Choosing N-representability conditions beyond P, Q and G: 8 electrons in 7 orbitals of the molecule C[SiH2]OF

The molecule CH₅FOSi (SMILES C[SiH2]OF). Bond lengths in Å: C–Si 1.89; Si–O 1.66; Si–H9 1.46. We keep 8 electrons in 7 localized RHF/cc-pVDZ orbitals, and freeze the other 34. Filled in the mean field: 1 = σ(Si–O), 2 = σ(C–Si), 3 = σ(Si–H9), 4 = p(O). Empty: 5 = σ*(Si–O), 6 = σ*(C–Si), 7 = σ*(Si–H9).

H = Σ h_pq E_pq + ½ Σ (pq|rs)(E_pq E_rs − δ_qr E_ps), where E_pq = a_p†a_q + b_p†b_q, and a and b annihilate up and down electrons. Our bounds are for this finite model, defined by these rounded integrals, with h_pq = h_qp, (pq|rs) = (qp|rs) = (rs|pq) and all others zero. Repulsion integrals under 12 were replaced by their mean field. All energies are in millihartree.
h11 = −4379, h22 = −2732, h33 = −2815, h44 = −3590, h55 = −2535, h66 = −2159, h77 = −2182, h12 = −49, h13 = −102, h14 = −32, h15 = 320, h16 = −57, h17 = 70, h23 = −62, h24 = −31, h25 = −103, h26 = 183, h27 = −53, h34 = −2, h35 = −134, h36 = 60, h37 = −135, h46 = −133, h56 = 124, h57 = −129, h67 = 87
(11|11) = 876, (11|22) = 266, (11|33) = 295, (11|44) = 697, (11|55) = 475, (11|66) = 310, (11|77) = 320, (22|22) = 605, (22|33) = 265, (22|44) = 225, (22|55) = 310, (22|66) = 475, (22|77) = 296, (33|33) = 598, (33|44) = 256, (33|55) = 314, (33|66) = 291, (33|77) = 501, (44|44) = 758, (44|55) = 396, (44|66) = 268, (44|77) = 273, (55|55) = 385, (55|66) = 321, (55|77) = 325, (66|66) = 427, (66|77) = 310, (77|77) = 469
(14|14) = 94, (15|15) = 89, (17|17) = 12, (25|25) = 15, (26|26) = 102, (27|27) = 14, (35|35) = 18, (36|36) = 16, (37|37) = 111, (45|45) = 17, (46|46) = 16, (56|56) = 25, (57|57) = 25, (67|67) = 24
(11|13) = 13, (11|15) = −154, (11|16) = 34, (11|17) = −42, (11|25) = 30, (11|26) = −47, (11|35) = 33, (11|37) = 38, (11|46) = 50, (11|56) = −47, (11|57) = 68, (22|14) = 15, (22|15) = 27, (22|16) = −18, (22|26) = 66, (22|27) = −14, (22|36) = −30, (22|37) = 44, (22|46) = −20, (22|57) = −13, (22|67) = −31, (33|15) = 18, (33|17) = 24, (33|26) = −44, (33|27) = 34, (33|35) = 12, (33|37) = −76, (33|56) = 13, (33|67) = −14, (44|15) = −139, (44|16) = 30, (44|17) = −37, (44|25) = 22, (44|26) = −34, (44|35) = 28, (44|37) = 23, (44|46) = 73, (44|56) = −34, (44|57) = 58, (55|15) = −28, (55|26) = −43, (55|37) = 40, (55|57) = 15, (66|15) = 18, (66|26) = 40, (66|36) = −16, (66|37) = 41, (66|46) = −13, (66|67) = −16, (77|15) = 16, (77|17) = 18, (77|26) = −43, (77|27) = 24, (77|37) = −57
(14|45) = −22, (14|56) = −17, (15|16) = −18, (15|17) = 24, (15|46) = −27, (15|57) = −18, (25|56) = −17, (26|27) = −14, (27|67) = −12, (35|57) = 17, (36|67) = 15

How cheaply can we bound the energy E of the lowest singlet to within 0.05? The variational 2-RDM (two-electron reduced density matrix) lower bound, or bootstrap, is a semidefinite program. Its unknowns are the one- and two-body moments (expectation values), and it minimizes ⟨H⟩ under conditions that the true state meets. The moments that it finds, the minimizer, need not be those of any state. They can be taken real, and averaged over spin rotations. We start with the sum rules ⟨N⟩ = 8, ⟨E_pq N⟩ = 8⟨E_pq⟩ and ⟨S²⟩ = 0, and with ⟨O†O⟩ ≥ 0 for every O that removes two electrons (the P condition), adds two (Q) or moves one (G). At each step we try further conditions, going on to larger ones, up to a limit, if none gains much. We shortlist them by their results, and from that list keep the cheapest that meets the target, or else the cheapest that gains at least three quarters as much as the best.

For orbital 1, say, α1 = a1†a1, β1 = b1†b1, α1′ = 1 − α1, n1 = E11, m1 = 2 − n1, S1 is its spin, and z1 and s1 project on zero and single occupation. A configuration lists the number of electrons in each orbital. The upper bound comes from a trial state, here the lowest singlet eigenvector, at −16390.728. Its main configurations, with their weights rounded down, are 2222000 98.3%, 2202002 0.65%, 2022020 0.56%, 0222200 0.15%, 1221110 0.07%, 2022011 0.02%. Numbers are computed in floating point unless they are called proved. Proved bounds are rounded outwards. Unproved energies and gains can be off by 1 in their last digit, as we round them so that they add up. Working uses the printed numbers, an expectation value given without working uses the unrounded moments, and a 0 may be a small number rounded.

Step 1. P, Q and G give −16392.157, which leaves a gap of 1.429. We show a few of the moments, rounded, in units of 10⁻⁵. We mostly pick ones that differ a lot from the trial state's, or that a test below depends on.
moment | meaning | trial state | minimizer
z1 | σ(Si–O) empty | 190 | 232
m2m3 | holes in σ(C–Si) times holes in σ(Si–H9) | 24 | 1318
m2n6 | holes in σ(C–Si) times electrons in σ*(C–Si) | 2350 | 2550
n6n7 | electrons in σ*(C–Si) times electrons in σ*(Si–H9) | 45 | 1220
S1·S5 | spin correlation of σ(Si–O) and σ*(Si–O) | −63 | −81
E51E64 | electrons from σ(Si–O) to σ*(Si–O) and from p(O) to σ*(C–Si) | 5405 | 6349
E51E71 | electrons from σ(Si–O) to σ*(Si–O) and from σ(Si–O) to σ*(Si–H9) | −1876 | −2758
Against the trial state, the minimizer changes the terms of H that move no electrons by +2.47. Among the others, it saves most on moving two electrons from σ(Si–O) and p(O) to σ*(Si–O) and σ*(C–Si) (−0.51), then two electrons from σ(Si–O) to σ*(Si–O) and σ*(Si–H9) (−0.42), then an electron from σ*(Si–O) to σ*(Si–H9) (−0.39).
With K = n5 + n6 + n7 electrons excited, ⟨K(K − 1)⟩/⟨K⟩ would be 1 for double excitations alone. It is 1.01 in the trial state and 2.26 in the minimizer, whose excitations come in larger bunches.

Erdahl's T2 condition is ⟨O†O + OO†⟩ ≥ 0 for any sum O of products of a creator followed by two annihilators. The three-body terms cancel. The negative eigenvalues of the whole T2 matrix, over spin orbitals, add up to −25377 in those units, with most weight on products of the orbitals 2†37 (3%), 3†26 (3%), 6†25 (3%) and 3†27 (3%).

To find the numbered tests, we scan thousands of simple inequalities at the minimizer, and pick a few that it breaks, favouring short ones with a large estimated gain.

(1) The spin of σ*(Si–O) can couple to σ(Si–O) only while that holds one electron, and S1·S5 is −¾ in a singlet and ¼ in a triplet. So S1·S5 ≥ −¾ s1.
⟨¾ s1 + S1·S5⟩ = ¾(87) + (−81) = −15.75, which is impossible. The trial state gives 6.5. Mixing in 15.75/22.25 ≈ 71% of the trial state would repair it, so alone it can close at most that much of the gap.

(2) This tests the amplitude for moving a pair from σ(C–Si) to σ(Si–H9) with the T2 operators u = E32a6, v = E23a6 and w = E32a5, writing (u,v) for ⟨u†v + vu†⟩.
(u,u) = ⟨m2 − ½ m2m3 − ½ m2n6 + ½ m3n6 − 2 S2·S3⟩ = 1314 − ½(1318) − ½(2550) + ½(1214) − 2(−4) = −5, which is already impossible
(v,v) = ⟨m3 − ½ m2m3 + ½ m2n6 − ½ m3n6 − 2 S2·S3⟩ = 1474 − ½(1318) + ½(2550) − ½(1214) − 2(−4) = 1491
(w,w) = ⟨m2 − ½ m2m3 − ½ m2n5 + ½ m3n5 − 2 S2·S3⟩ = 1314 − ½(1318) − ½(628) + ½(576) − 2(−4) = 637
(u,v) = ⟨E32²⟩ = 411
(u,w) = ⟨−½ E65m2 + ½ E65m3⟩ = −½(−31) + ½(339) = 185
(v,w) = 0
For O = 4u − v − w, (O,O) = 16(−5) + 1491 + 637 − 8(411) − 8(185) + 2(0) = −2720, which is impossible. The trial state gives 3040. So alone it can close at most 2720/5760 ≈ 47% of the gap.

T2′ extends T2 by letting each of its two squares add its own single annihilators, on any of the same orbitals, to O. Three sets in braces give the orbitals for each of O's three factors. Doublet or quartet limits O to that spin. We can ask that a few orbitals have a positive reduced density matrix, with only the electron numbers and spins that the other orbitals can complete. Its higher moments are new unknowns, shared with any other condition on those orbitals. The Brillouin conditions are ⟨[H, E_pq]⟩ = 0, which holds in any eigenstate.
A condition's cost is its number of Lagrange multipliers: one for an equation or inequality, and r(r + 1)/2 for each spin block with r rows, which makes 3724 for P, Q and G. Its least eigenvalue is that of its matrix at the current minimizer, in the moments' units, with a row for each distinct product of operators. Its gain is the rise in the bound when we add it and solve again. A density matrix has a row for each allowed state. Higher moments are chosen to make the least eigenvalue as large as possible, even where kept conditions share them.
To search for good orbitals for a type of condition, we estimate the gains of many choices, solve with up to three of the most promising, and list the best. Other candidates may just take the orbitals of a numbered test. In all we solve with 17 conditions, and list 10.
condition | cost | least eigenvalue | gain
(2) alone | 1 | – | 0.029
(1) alone | 1 | – | 0.015
Brillouin conditions | 21 | – | 0.000
(1) for every choice of orbitals | 42 | – | 0.015
density matrix of {2,3,7} | 105 | −27 | 0.257
T2′ on {2,3}†{6}{2,3,6} | 146 | −80 | 0.042
T2 on {2,3}†{3,7}{2,3,7} | 157 | −79 | 0.058
T2 on {2,3}†{2,3}{5,6} | 172 | −88 | 0.042
quartet T2 on {2,3,5,6}†{2,6,7}{3,6,7} | 300 | −125 | 0.215
density matrices of {2,3,6}, {2,3,7} and {3,5,7} | 315 | −32 | 0.497
Nothing comes from the Brillouin conditions, since P, Q and G are the same in any orbitals, so that no rotation of the minimizer can lower its energy. We keep the density matrices of {2,3,6}, {2,3,7} and {3,5,7}, and the gap falls to 0.932.

Step 2. The unit is now 10⁻⁴.
moment | meaning | trial state | minimizer
m2n5 | holes in σ(C–Si) times electrons in σ*(Si–O) | 4 | 49
m3n7 | holes in σ(Si–H9) times electrons in σ*(Si–H9) | 266 | 277
n6n7 | electrons in σ*(C–Si) times electrons in σ*(Si–H9) | 5 | 46
E51E64 | electrons from σ(Si–O) to σ*(Si–O) and from p(O) to σ*(C–Si) | 541 | 608
E51E71 | electrons from σ(Si–O) to σ*(Si–O) and from σ(Si–O) to σ*(Si–H9) | −188 | −246
⟨K(K − 1)⟩/⟨K⟩ is 1.57, against 1.01 in the trial state.

T1 is like T2, but for products of three annihilators. The negative eigenvalues of T1 add up to −281, led by 256 (13%), 237 (9%), 126 (7%) and 137 (7%). Those of T2 add up to −1210, led by 2†46 (4%), 7†26 (3%), 6†37 (3%) and 1†26 (3%).

(3) This tests the amplitude for moving an electron from σ*(C–Si) to σ*(Si–H9) with the T2′ operators u = E67a3, v = m2a3 and w = E76a3.
(u,u) = ⟨n7 + ½ m3n6 − ½ m3n7 − ½ n6n7 − 2 S6·S7⟩ = 148 + ½(30) − ½(277) − ½(46) − 2(0) = 1.5
(v,v) = ⟨m2 + 2 z2⟩ = 128 + 2(63) = 254
(w,w) = ⟨n6 − ½ m3n6 + ½ m3n7 − ½ n6n7 − 2 S6·S7⟩ = 132 − ½(30) + ½(277) − ½(46) − 2(0) = 232.5
(u,v) = ⟨E76m2⟩ = −43
(u,w) = ⟨E76²⟩ = 31
(v,w) = ⟨E76m2⟩ = −43
For O = 12u + 2v − w, (O,O) = 144(1.5) + 4(254) + 232.5 + 48(−43) − 24(31) − 4(−43) = −1171.5, which is impossible. The trial state gives 603. So alone it can close at most 1171.5/1774.5 ≈ 66% of the gap.

Braces limit O to some orbitals.
We solve with 26 conditions, and list 12.
condition | cost | least eigenvalue | gain
(3) alone | 1 | – | 0.018
(3) with any coefficients | 6 | −8.4 | 0.019
T1 on {2,4,6} | 37 | −2.7 | 0.019
density matrix of {1,5,7} | 105 | −0.38 | 0.072
density matrix of {2,3,7} | 105 | 0 | 0.000
density matrices of {1,5,7}, {2,4,6} and {2,6,7} | 315 | −0.47 | 0.142
quartet T2 on {1,4,5,6,7}†{1,5,6}{4,5,6} | 465 | −5.6 | 0.127
T2′ on {2,6,7}†{2,4}{4,6} | 480 | −4.4 | 0.057
T1 on {2,3,5,6,7} | 875 | −7.7 | 0.140
density matrix of {2,5,6,7} | 902 | −0.51 | 0.377
T2′ on {1,2,4,6,7}†{2,4}{4,6} | 1155 | −4.8 | 0.075
quartet T2 on {1,4,5,6,7}†{1,5,6,7}{2,5,6,7} | 1275 | −5.4 | 0.187
The last addition has cut the gain of the density matrix of {2,3,7} from 0.257 to 0.000. We keep the density matrix of {2,5,6,7}, and the gap falls to 0.555.

Step 3. The unit is now 10⁻⁵.
moment | meaning | trial state | minimizer
z1 | σ(Si–O) empty | 190 | 204
m1m3 | holes in σ(Si–O) times holes in σ(Si–H9) | 12 | 172
m1n7 | holes in σ(Si–O) times electrons in σ*(Si–H9) | 55 | 210
S1·S5 | spin correlation of σ(Si–O) and σ*(Si–O) | −63 | −68
E51E64 | electrons from σ(Si–O) to σ*(Si–O) and from p(O) to σ*(C–Si) | 5405 | 5841
⟨K(K − 1)⟩/⟨K⟩ is 1.22, against 1.01 in the trial state.

The negative eigenvalues of T1 add up to −910, led by 157 (12%), 357 (10%), 137 (7%) and 237 (7%). Those of T2 add up to −4621, led by 1†37 (4%), 3†15 (3%), 3†37 (3%) and 6†37 (3%).

(4) This tests the amplitude for moving an electron from σ(Si–H9) to σ*(Si–O) with the T2 operators u = b1†a1a5, v = b1†a1a3 and w = b1†a1a7.
(u,u) = ⟨α1β1′α5 + α1′β1α5′⟩ = ⟨½ m1 − z1 + ⅔ S1·S5⟩ = ½(499) − 204 + ⅔(−68) ≈ 0.2
(v,v) = ⟨α1β1′α3 + α1′β1α3′⟩ = ⟨½ m1 − z1 + ⅔ S1·S3⟩ = ½(499) − 204 + ⅔(−5) ≈ 42
(w,w) = ⟨α1β1′α7 + α1′β1α7′⟩ = ⟨½ m1 − z1 + ⅔ S1·S7⟩ = ½(499) − 204 + ⅔(5) ≈ 49
(u,v) = ⟨−a5†a3α1′ + a5†a3β1′⟩ = ⟨⅙ E53m1 − ⅓ E51E13⟩ = ⅙(47) − ⅓(−10) ≈ 11.2
(u,w) = ⟨−a7†a5α1′ + a7†a5β1′⟩ = ⟨⅙ E75m1 − ⅓ E71E15⟩ = ⅙(178) − ⅓(60) ≈ 9.7
(v,w) = ⟨−a7†a3α1′ + a7†a3β1′⟩ = ⟨⅙ E73m1 − ⅓ E71E13⟩ = ⅙(12) − ⅓(31) ≈ −8.3
For O = 5u − v − w, (O,O) = 25(0.2) + 42 + 49 − 10(11.2) − 10(9.7) + 2(−8.3) ≈ −130, which is impossible. The trial state gives 157.

We solve with 16 conditions, and list 8.
condition | cost | least eigenvalue | gain
(4) with any coefficients | 6 | −5.5 | 0.005
T2 on {1}†{1}{3,5,7} | 27 | −5.5 | 0.005
T1 on {3,5,6,7} | 220 | −16 | 0.024
T2 on {1,3,7}†{1}{3,5,6,7} | 378 | −13 | 0.018
density matrix of {1,5,6,7} | 902 | −0.95 | 0.135
T2′ on {1,3,7}†{1,5}{5,6,7} | 1066 | −22 | 0.026
quartet T2 on {1,4,5,6,7} | 1275 | −26 | 0.082
quartet T2 on {1,4,5,6,7}†{1,5,6,7}{2,5,6,7} | 1275 | −24 | 0.050
We keep the density matrix of {1,5,6,7}, and the gap falls to 0.420.

Step 4. The unit is now 10⁻⁴.
moment | meaning | trial state | minimizer
m3m4 | holes in σ(Si–H9) times holes in p(O) | 0 | 11
m4n7 | holes in p(O) times electrons in σ*(Si–H9) | 0 | 8
n6n7 | electrons in σ*(C–Si) times electrons in σ*(Si–H9) | 5 | 14
E73² | a pair from σ(Si–H9) to σ*(Si–H9) | −1616 | −1627
E51E64 | electrons from σ(Si–O) to σ*(Si–O) and from p(O) to σ*(C–Si) | 541 | 563
Against the trial state, the minimizer changes the terms of H that move no electrons by +1.00. Among the others, it saves most on moving two electrons from σ(Si–O) and p(O) to σ*(Si–O) and σ*(C–Si) (−0.12), then a pair from σ(Si–H9) to σ*(Si–H9) (−0.12), then an electron from σ(Si–O) to σ(Si–H9) (−0.11).

The negative eigenvalues of T1 add up to −66, led by 237 (9%), 456 (8%), 137 (7%) and 357 (7%). Those of T2 add up to −354, led by 6†37 (4%), 3†45 (3%), 3†37 (3%) and 1†46 (3%).

The stability condition is ⟨[O†, [H, O]]⟩ ≥ 0 for every combination O of the E_pq, which keeps N and S and so can't lower the energy.
We solve with 25 conditions, and list 12.
condition | cost | least eigenvalue | gain
density matrix of {3,4,7} | 105 | −0.19 | 0.018
T1 on {3,5,6,7} | 220 | −0.96 | 0.016
density matrices of {1,2,3}, {1,4,6} and {3,4,7} | 315 | −0.19 | 0.045
density matrices of {1,2,3}, {1,4,6}, {3,4,6} and {3,4,7} | 420 | −0.19 | 0.046
T2′ on {1,4,6}†{4,5}{1,4,6} | 981 | −0.97 | 0.010
stability condition | 1225 | – | 0.000
quartet T2 on {1,4,5,6,7}†{1,4,5,6}{3,4,5,6} | 1275 | −1.2 | 0.033
T1 on {1,2,3,5,6,7} | 2695 | −2.8 | 0.105
quartet T2 on {1,3,4,6,7}†{2,4,5,6,7}{3,4,5,6,7} | 2850 | −2.2 | 0.044
T2′ on {3,5,6,7} | 2928 | −1.4 | 0.048
all of T1 | 6958 | −3.1 | 0.217
quartet T2 on {1,2,3,4,6,7}†{1,3,4,5,6,7}{2,3,4,5,6,7} | 8001 | −2.7 | 0.171
We keep all of T1, and the gap falls to 0.203.

Step 5. The unit is now 10⁻⁵.
moment | meaning | trial state | minimizer
m3m4 | holes in σ(Si–H9) times holes in p(O) | 2 | 54
m3n5 | holes in σ(Si–H9) times electrons in σ*(Si–O) | 75 | 140
m4n7 | holes in p(O) times electrons in σ*(Si–H9) | 2 | 46
E62² | a pair from σ(C–Si) to σ*(C–Si) | −15066 | −15122
E51E64 | electrons from σ(Si–O) to σ*(Si–O) and from p(O) to σ*(C–Si) | 5405 | 5543

The negative eigenvalues of T2 add up to −882, led by 6†16 (3%), 6†56 (3%), 6†46 (3%) and 3†37 (3%).

We solve with 8 conditions, and list 5.
condition | cost | least eigenvalue | gain
Brillouin conditions | 21 | – | 0.004
density matrix of {4,5,6,7} | 902 | −0.07 | 0.017
T2′ on {1,2,3}†{1,2,3,4,5}{1,2,3,5,6} | 7590 | −4.6 | 0.007
quartet T2 on {1,2,3,4,6,7}†{1,3,4,5,6,7}{2,3,4,5,6,7} | 8001 | −9.5 | 0.054
quartet T2 on {1,2,3,4,5,6}†{1,3,4,5,6,7}{2,3,4,5,6,7} | 8001 | −9.0 | 0.051
We keep quartet T2 on {1,2,3,4,6,7}†{1,3,4,5,6,7}{2,3,4,5,6,7}, and the gap falls to 0.149.

Step 6.
moment | meaning | trial state | minimizer
m3m4 | holes in σ(Si–H9) times holes in p(O) | 2 | 48
m3n5 | holes in σ(Si–H9) times electrons in σ*(Si–O) | 75 | 135
m3n6 | holes in σ(Si–H9) times electrons in σ*(C–Si) | 52 | 103
E73² | a pair from σ(Si–H9) to σ*(Si–H9) | −16161 | −16201
E51E64 | electrons from σ(Si–O) to σ*(Si–O) and from p(O) to σ*(C–Si) | 5405 | 5506

The negative eigenvalues of T2 add up to −282, led by 1†15 (4%), 3†37 (4%), 1†45 (4%) and 5†26 (4%).

We solve with 5 conditions, and list 4.
condition | cost | least eigenvalue | gain
density matrices of {1,2,3}, {1,2,4}, {1,2,5} and {1,2,6} | 420 | 0.07 | 0.000
density matrix of {2,3,5,7} | 902 | −0.20 | 0.029
quartet T2 on {1,2,3,4,5,6}†{1,3,4,5,6,7}{2,3,4,5,6,7} | 8001 | −3.0 | 0.007
quartet T2 | 10878 | −3.7 | 0.013
We keep the density matrix of {2,3,5,7}, and the gap falls to 0.120.

Step 7.
moment | meaning | trial state | minimizer
m3m4 | holes in σ(Si–H9) times holes in p(O) | 2 | 22
m4n7 | holes in p(O) times electrons in σ*(Si–H9) | 2 | 19
n5n7 | electrons in σ*(Si–O) times electrons in σ*(Si–H9) | 31 | 52
E62² | a pair from σ(C–Si) to σ*(C–Si) | −15066 | −15106
E51E64 | electrons from σ(Si–O) to σ*(Si–O) and from p(O) to σ*(C–Si) | 5405 | 5497
Against the trial state, the minimizer changes the terms of H that move no electrons by +0.358. Among the others, it saves most on moving two electrons from σ(Si–O) and p(O) to σ*(Si–O) and σ*(C–Si) (−0.049), then a pair from σ(C–Si) to σ*(C–Si) (−0.041), then two electrons from σ(Si–O) to σ*(Si–O) and σ*(Si–H9) (−0.037).

The negative eigenvalues of T2 add up to −195, led by 1†15 (5%), 1†45 (4%), 3†45 (3%) and 5†15 (3%).

We solve with 5 conditions, and list 4.
condition | cost | least eigenvalue | gain
density matrix of {1,2,3,5} | 902 | −0.01 | 0.010
stability condition | 1225 | – | 0.000
quartet T2 | 10878 | −2.2 | 0.010
T2 on {1,2,3,4,5,6,7}†{4,5,6,7}{1,2,3,4,5,6,7} | 47341 | −5.1 | 0.033
We keep T2 on {1,2,3,4,5,6,7}†{4,5,6,7}{1,2,3,4,5,6,7}, and the gap falls to 0.087.

We stop here, as the conditions have grown too costly.

These seven additions cost 65321, and fall short of the target. Leaving out each addition in turn would lose 0.000, 0.023, 0.006, 0.021, 0.003, 0.020 and 0.033. For comparison, P, Q and G would leave 0.389 with all of T1 at a cost of 6958, or 0.009 with all of T2′ at a cost of 74781.

For the conditions that we kept, the Lagrange multipliers write H as a constant plus terms with nonnegative expectation values (a sum-of-squares certificate, too long to print). Rounding them and the trial state, checking in exact arithmetic and rounding the result outwards proves −16390.816 ≤ E ≤ −16390.727.
Evaluating the certificate in the trial state shows where the remaining gap is, rounded so as to add up: 0.004 in P, 0.009 in Q, 0.016 in G, 0.001 in the density matrices of {2,3,6}, {2,3,7} and {3,5,7}, 0.004 in the density matrix of {2,5,6,7}, 0.005 in the density matrix of {1,5,6,7}, 0.009 in all of T1, 0.005 in quartet T2 on {1,2,3,4,6,7}†{1,3,4,5,6,7}{2,3,4,5,6,7}, 0.007 in the density matrix of {2,3,5,7} and 0.027 in T2 on {1,2,3,4,5,6,7}†{4,5,6,7}{1,2,3,4,5,6,7}.